Weighted clusters for the SU(4) Heisenberg model on a three-coordinated hexagonal net, J = (1, 1)

SU(4) spins, each with four colours, sit on an infinite three-coordinated hexagonal net. Its 3D cell has six sites (A1 to A6), and A3(0,0,1) is A3 shifted by (0,0,1) cells. Each cell's nine bonds form two symmetry classes:
class 1, J₁ = 1: A1–A5, A2–A6, A3–A4 (making dimers)
class 2, J₂ = 1: A1–A2, A1–A3, A2–A3(0,0,1), A4–A5(1,1,0), A4–A6(0,1,−1), A5–A6(−1,0,0) (making chains)
H = Σ J Pᵢⱼ counts each bond once. Pᵢⱼ swaps two sites' colours. Bound the ground-state energy per site, e.

Bounds are rounded outwards (lower ones down, upper ones up). Unless stated otherwise, gaps and percentages come from the printed numbers.

Let p₁, p₂ be the means of ⟨P⟩ over each class. Then e = 0.5 p₁ + p₂. The contents of Young diagrams with at most four rows show p₁ ≥ −1 on a bond and p₂ ≥ −1 on a bond. Multiplying by 0.5 and 1 and summing gives e ≥ −1.5000.

Any state bounds e from above. These repeat a unit along the given cell vectors, perhaps with commuting or disjoint gates on top, so that interval arithmetic can evaluate them on the infinite lattice.
optimized unit | repeated by | e ≤
six unentangled spins | (1,0,0) (0,1,0) (0,0,1) | 10⁻⁶
three 8-site clusters | (1,1,−2) (1,0,0) (0,1,2) | −0.6598
three 8-site clusters joined by ten 2-site gates | (1,1,−2) (1,0,0) (0,1,2) | −0.7285

For Anderson's cluster bound, spread one cell's total couplings, 3 for p₁ and 6 for p₂, over the matching terms in a cluster, to make an operator W. Averaged over its symmetry copies, ⟨W⟩ = 6e in the ground state, so e ≥ λ/6 for its lowest eigenvalue λ. The weights can be tuned, and other terms added with weights that cancel over equivalent places, since neither changes that average. These are four of 26 clusters tried with tuned weights, each the best trade-off of bound and simplicity in its size range, except III, picked as a weaker contrast:
I, a class-2 bond with its four neighbours: A1, A2, A3, A3(0,0,1), A5, A6
II, A1 with its three neighbours and four further sites: A1, A5, A2, A3, A2(0,0,−1), A3(0,0,1), A4, A6
III, an octagon: A1, A2, A6, A5(1,0,0), A4(0,−1,0), A6(0,0,−1), A2(0,0,−1), A3
IV, A1 with its three neighbours and six further sites: A1, A5, A2, A3, A2(0,0,−1), A3(0,0,1), A4, A6, A6(−1,0,0), A4(−1,−1,0)

The table has certified lower bounds on e, with the number of free weights in brackets. The gap is from a row's best bound to the best trial state's energy, relative to 1.1035, that state's depth below the infinite-temperature energy 0.375.
cluster | sites | bonds by class | equal weights | tuned weights | added pair terms | added three-site terms | gap | seconds
I | 6 | 2+3 | −1.2268 | −1.1719 (1) | −1.1137 (2) | −1.1137 (3) | 35% | 0.3
II | 8 | 3+4 | −1.1768 | −1.1066 (2) | −1.0634 (6) | −1.0606 (16) | 30% | 0.9
III | 8 | 2+6 | −1.3045 | −1.3045 (1) | none free | none free | 52% | 0.2
IV | 10 | 3+6 | −1.2182 | −1.0803 (3) | −1.0136 (9) | not run | 26% | 5
On IV, tuned weights close 28% of the gap from −1.2182 and added pair terms 14%. The 6 sites of I beat the 8 of III by 0.1908.

Number the sites of IV from 1 to 10. Each row's terms share its weight evenly.
for | terms | equal weight | mean in a ground state of that W | tuned weight
p₁ | 1–2 | 1 | −0.510 | 2
p₁ | 3–8, 4–7 | 2 | −0.963 | 1
p₂ | 1–3, 1–4 | 2 | −0.510 | 3.9
p₂ | 2–9, 2–10 | 2 | −0.963 | 1
p₂ | 3–6, 4–5 | 2 | −0.963 | 1.1
Equal weights let p₂ be −0.963 on 2–9 but −0.510 on the equivalent 1–3. Tuning gives these two terms the weights 0.50 and 2.0, and both means become −0.720 in a mixture of the tuned W's lowest states. For the Young diagrams [3,3,3,1], [3,3,2,2], [4,2,2,2], [4,3,2,1], [5,2,2,1], W's lowest levels are −6.4825, −6.3197, −6.2624, −6.2244, −6.1380, and no other sector goes below the least of them. With these rounded weights, interval Cholesky factorization proves W ≥ −6.4825, so e ≥ −1.0805. The table's −1.0803 comes from a separate certificate, with the weights tuned to seven decimals.

That optimum still tells apart operators that the lattice makes equivalent. Added terms equalize the sets (a) and (b) in turn, each the best of up to four tried, using five of the six further free weights.
set | added terms | mean just before its turn | weight
(a) | P on 1–7, 1–8 | 0.010 | 0.327
(a) | P on 1–9, 1–10 | 0.010 | 0.327
(a) | P on 2–3, 2–4 | −0.184 | −0.347
(a) | P on 5–7, 6–8 | −1.000 | −0.307
(b) | P on 1–5, 1–6 | −0.080 | 0.327
(b) | P on 3–4 | −0.164 | −0.174
(b) | P on 9–10 | −0.466 | −0.153
The five earlier weights are now 1.914, 1.086, 3.828, 1.086, 1.086. With this rounding, W ≥ −6.0816, so e ≥ −1.0136, a gain of 0.0669. With unrounded weights, the two steps bring 94% and 6% of the gain.

So −1.0136 ≤ e ≤ −0.7285, which is 0.7285 to 1.0136 below the unentangled state's 0.
uncertified mean | optimum of cluster IV | best trial state | difference × coefficient in e
p₁ | −0.6758 | −0.5966 | 0.0396
p₂ | −0.6756 | −0.4303 | 0.2453
The last column adds up to 0.2849, which differs from cluster IV's gap of 0.2851 owing to rounding.

Retuning cluster II, without added terms, at other values of J₂ gives these bounds, beside its uncertified means:
J₂ | e ≥ | p₁ | p₂
0.25 | −0.6349 | −0.99 | −0.57
0.5 | −0.7815 | −0.96 | −0.61
0.75 | −0.9381 | −0.90 | −0.65
1.25 | −1.2867 | −0.72 | −0.74
1.5 | −1.4755 | −0.64 | −0.77
2 | −1.8699 | −0.52 | −0.80
Used as a trial state at another J₂, the original ground state has energy e + (p₂)(J₂ − 1), which can't be below that row's bound. Since e ≤ −0.7285, J₂ = 0.25 gives p₂ ≤ (−0.6349 + 0.7285)/(−0.75) ≤ −0.124.